Lowest level of a polyomino of 14 squares with free and attractive walls

· A · · B ·
C D E F G H
I J K L M N

In the union of these 14 unit squares, a particle has the energy ∫|∇ψ|² + ∮αψ², so that ∂ψ/∂n + αψ = 0 on the boundary. Here α = −1 along the top of EF, the right of B and the top of B; and α = 0 (free, or Neumann) on every other wall. Bound the lowest eigenvalue λ, in the continuum. Also bound s = ∫ψ² over the walls with α = −1, for the normalized ground state.

Bounds are rounded outwards (lower ones down, upper ones up). Gaps and the bounds on s come from the printed numbers.

A constant ψ gives λ ≤ (−1×4)/14 = −2/7. Along a straight run of squares, the energy per unit probability is at least the lowest level of an interval with the same length and end coefficients.

direction | runs | length | α at the ends | level ≥
along x | A | 1 | 0, 0 | 0
along x | B | 1 | −1, 0 | −1.440
along x | CDEFGH, IJKLMN | 6 | 0, 0 | 0
along y | ADJ | 3 | 0, 0 | 0
along y | BGM | 3 | −1, 0 | −1.010
along y | CI, HN | 2 | 0, 0 | 0
along y | EK, FL | 2 | −1, 0 | −1.067

No square's two runs are cheaper than B's, so slicing gives λ ≥ −2.45.

From above, try a piecewise bilinear ψ with these corner values:

 ·  0  0  · 11 20  ·
 0  0  0  1  3  4  0
 0  0  0  0  1  1  1
 0  0  0  0  0  0  0

Summed over A to N, ∫|∇ψ|² = (0 + 1078 + 0 + 0 + 4 + 28 + 40 + 46 + 0 + 0 + 0 + 4 + 6 + 6)/6 = 202 and ∫ψ² = (0 + 3772 + 0 + 0 + 4 + 70 + 202 + 100 + 0 + 0 + 0 + 4 + 12 + 12)/36 = 116. The integral of ψ² is 417 where α = −1. So λ ≤ −215/116 ≤ −1.853.

Hersch's method gives each shared edge its own number p, and adds p∫ψ² over that edge to the energy on one side and −p∫ψ² on the other, which changes nothing in total. Each square then separates into intervals with these Robin coefficients at their ends (α at walls), and λ is at least the lowest square's level. The table gives each interval's two coefficients and its ground state, with rounded constants and coordinates measured within the square, and adds up the exact levels, each rounded down.

square | x ends: ground state | y ends: ground state | level ≥
A | (0, 0): 1 | (−1.33, 0): cosh(1.48(1−y)) | −2.180
B | (0, −1): cosh(1.20x) | (2.08, −1): sinh(0.863y + 0.44) | −1.440 − 0.745 = −2.185
C | (0, −1.31): cosh(1.46x) | (−0.05, 0): cosh(0.225(1−y)) | −2.131 − 0.051 = −2.182
D | (1.31, −1.96): cosh(1.98x + 0.80) | (0.78, 1.33): cos(1.32y − 0.53) | −3.902 + 1.746 = −2.156
E | (1.96, −1.14): sinh(1.06x + 0.61) | (0.88, −1): cosh(1.02y + 1.3) | −1.128 − 1.039 = −2.167
F | (1.14, −1.15): cosh(1.15x + 2.7) | (1.54, −1): sinh(0.924y + 0.69) | −1.326 − 0.855 = −2.181
G | (1.15, 1.65): cos(1.49x − 0.66) | (1.4, −2.08): cosh(2.09y + 0.81) | 2.226 − 4.379 = −2.153
H | (−1.65, 0): cosh(1.75(1−x)) | (1.3, 0): cos(0.943(1−y)) | −3.071 + 0.889 = −2.182
I | (0, −1.35): cosh(1.49x) | (0, 0.05): cos(0.222y) | −2.231 + 0.049 = −2.182
J | (1.35, −1.1): sinh(1.07x + 1.1) | (0, −0.78): cosh(1.02y) | −1.147 − 1.032 = −2.179
K | (1.1, −1): sinh(0.985x + 1.4) | (0, −0.88): cosh(1.10y) | −0.970 − 1.209 = −2.179
L | (1, −0.12): cos(0.763x − 0.92) | (0, −1.54): cosh(1.66y) | 0.582 − 2.744 = −2.162
M | (0.12, 0.06): cos(0.420x − 0.28) | (0, −1.4): cosh(1.54y) | 0.176 − 2.360 = −2.184
N | (−0.06, 0): cosh(0.247(1−x)) | (0, −1.3): cosh(1.45y) | −0.062 − 2.106 = −2.168

Hence λ ≥ −2.185, set by B. Subdividing tightens this. Each row below uses the optimal p on its grid for the lower bound, and Rayleigh–Ritz with piecewise biquadratic functions for the upper one. Graded parts grow as 1:3:5:… from both ends.

parts per side | numbers p | functions | lower | upper | gap/(−upper) | time
1 | 18 | 77 | −2.183 | −2.113 | 3.3% | 9 ms
2 equal | 92 | 265 | −2.168 | −2.129 | 1.8% | 20 ms
4 graded | 408 | 977 | −2.148 | −2.137 | 0.51% | 50 ms
8 graded | 1712 | 3745 | −2.1411 | −2.1384 | 0.13% | 0.3 s
16 graded | 7008 | 14657 | −2.13934 | −2.13864 | 0.033% | 0.8 s

If α = −1 is changed to β, the old ground state shows that the new level is at most −2.13864 + (β + 1)s.

β | lower | upper | hence
−1.5 | −4.6908 | −4.6895 | s ≤ 5.11
−1.1 | −2.5807 | −2.5794 | s ≤ 4.43
−0.9 | −1.7332 | −1.7319 | s ≥ 4.05
−0.5 | −0.48641 | −0.48577 | s ≥ 3.30

The best biquadratic trial state has s = 4.24, with 56.0% along the top of B, 43.3% along the right of B and 0.7% along the top of EF.